Stability against breakup of charges (+3, −1, −1, −2) of masses (∞, 5, 5, 1) in a plane

Four point charges move in a continuous plane, with H = Σ pᵢ²/2mᵢ + Σᵢ<ⱼ qᵢqⱼ/rᵢⱼ and ħ = 1. Particles 1 to 4 have charges +3, −1, −1, −2 and masses ∞, 5, 5, 1. E is the bottom of the spectrum, with identical particles symmetric in space. Labels such as 12 name groups of particles. Is there a bound state, and by how much?

All bounds are rounded outwards (lower ones down, upper ones up), with T and the required −V rounded up. Percentages come from the printed numbers and, except the first trial function's, are rounded down.

By the HVZ theorem the continuum starts at the lowest breakup into two fragments. A trial energy proves binding only against lower bounds on those. A fragment with no attraction counts as 0, and a pair with attraction −g/r and ν = 1/mᵢ + 1/mⱼ has −2g²/ν. Triples are bounded below by a verified local energy (Barta) or by their pairs. Upper bounds come from Gaussians or from their own breakups. Rounded outwards:
12, 13: g = 3, ν = 0.2, energy −90
14: g = 6, ν = 1, energy −72
123: [−148.080, −147.750], at least 64% below its pair 12
124, 134: [−127.701, −127.313], at least 41% below its pair 12

The breakups, up to symmetry, are:
fragments | their charges | energy
123 + 4 | +1, −2 | [−148.080, −147.750]
124 + 3 | 0, −1 | [−127.701, −127.313]
12 + 34 | +2, −3 | −90
14 + 23 | +1, −2 | −72
234 + 1 | −4, +3 | 0
The lowest is 123 + 4. If the lowest breakup has oppositely charged fragments, their 1/r tail binds them. So it's enough to get below the breakups whose fragments aren't oppositely charged, which lie at or above −127.701 (124 + 3). The fragments 123 + 4 already do, so the system is bound whatever a trial function gives.

A first trial function is exp(−Σ aᵢⱼrᵢⱼ²), with a₁₂ = a₁₃ = 270, a₁₄ = 7.3 and the rest zero. Its kinetic energy is Σaν ≈ (2 × 270 × 0.2 + 7.3 × 1) ≈ 115.3. Each ⟨1/r⟩ is √(2π/Ω), where Ω is the pair's resistance in a network of conductances aᵢⱼ: Ω₁₂ = Ω₁₃ = 0.003704, Ω₁₄ = 0.1370, Ω₂₃ = 0.007407, Ω₂₄ = Ω₃₄ = 0.1407. The potential energy is −6 × 41.19 − 6 × 6.772 + 29.13 + 4 × 6.683 ≈ −231.9. The total, about −116.6, is 21% short of −148.080.

Sums of such Gaussians, symmetrized and with every aᵢⱼ locally optimized as a random search adds terms, under a growing cap on their widths, give in ball arithmetic the upper bounds U. Margins are relative, and rounded down.
Gaussians | U | margin below −148.080 | below −147.750 (no proof) | seconds
1 | −131.0 | −11.6% | −11.4% | 0.02
3 | −150.7 | 1.76% | 1.99% | 0.06
8 | −157.8 | 6.56% | 6.80% | 0.2
20 | −159.606 | 7.78% | 8.02% | 0.9
60 | −160.002 | 8.05% | 8.29% | 2.3
200 | −160.030 | 8.06% | 8.31% | 9.6

U first passes −148.080 with three Gaussians. The system is bound, by at least 11.9. A separate splitting of H into triples gives E ≥ −162.62, so the binding energy is at most 14.9.

In the last trial state (⟨1/r⟩ is rounded so as to raise the energy, and ⟨r⟩ is uncertified):
pairs | qᵢqⱼ | ⟨1/r⟩ | ⟨r⟩ | ⟨r⟩ of the pair alone
12, 13 | −3 | 52.500 | 0.0402 | 0.0333
14 | −6 | 12.246 | 0.181 | 0.0833
23 | +1 | 28.011 | 0.0614 | –
24, 34 | +2 | 10.104 | 0.190 | –
Its potential energy is thus V ≤ −320.04, and its kinetic energy is found to be T ≤ 349.65/m₂ + 349.65/m₃ + 20.171/m₄. For other masses the same state, best dilated, gives E ≤ −V²/(4T). That proves binding if it's below each breakup whose fragments don't have opposite charges, since a 1/r tail binds any that do. For a fragment of three or more, lighter particles keep the lower bound, and ones f times as heavy at worst multiply it by f. For example:
change | T | E ≤ | those breakups ≥ | verdict
m₂ × 0.5 | 229.97 | −111.34 | −127.71 (124 + 3) | undecided
m₂ × 0.9 | 167.81 | −152.59 | −127.71 (124 + 3) | bound
m₂ × 1.1 | 153.68 | −166.62 | −140.48 (124 + 3) | bound
m₂ × 2 | 125.07 | −204.73 | −255.41 (124 + 3) | undecided
m₄ × 0.5 | 180.21 | −142.09 | −127.71 (124 + 3) | bound
m₄ × 0.9 | 162.28 | −157.79 | −127.71 (124 + 3) | bound
m₄ × 1.1 | 158.20 | −161.86 | −140.48 (124 + 3) | bound
m₄ × 2 | 149.95 | −170.76 | −255.41 (124 + 3) | undecided
m₂ and m₃ × 0.5 | 299.90 | −85.38 | −127.71 (124 + 3) | undecided
m₂ and m₃ × 0.9 | 175.58 | −145.83 | −127.71 (124 + 3) | bound
m₂ and m₃ × 1.1 | 147.32 | −173.81 | −140.48 (124 + 3) | bound
m₂ and m₃ × 2 | 90.101 | −284.19 | −255.41 (124 + 3) | bound
At the original masses it's enough that −V ≥ 307.89 > √(4 × 160.04 × 148.080). The repulsions add up to at most 68.43 and can only raise thresholds, so they could all be 17% stronger.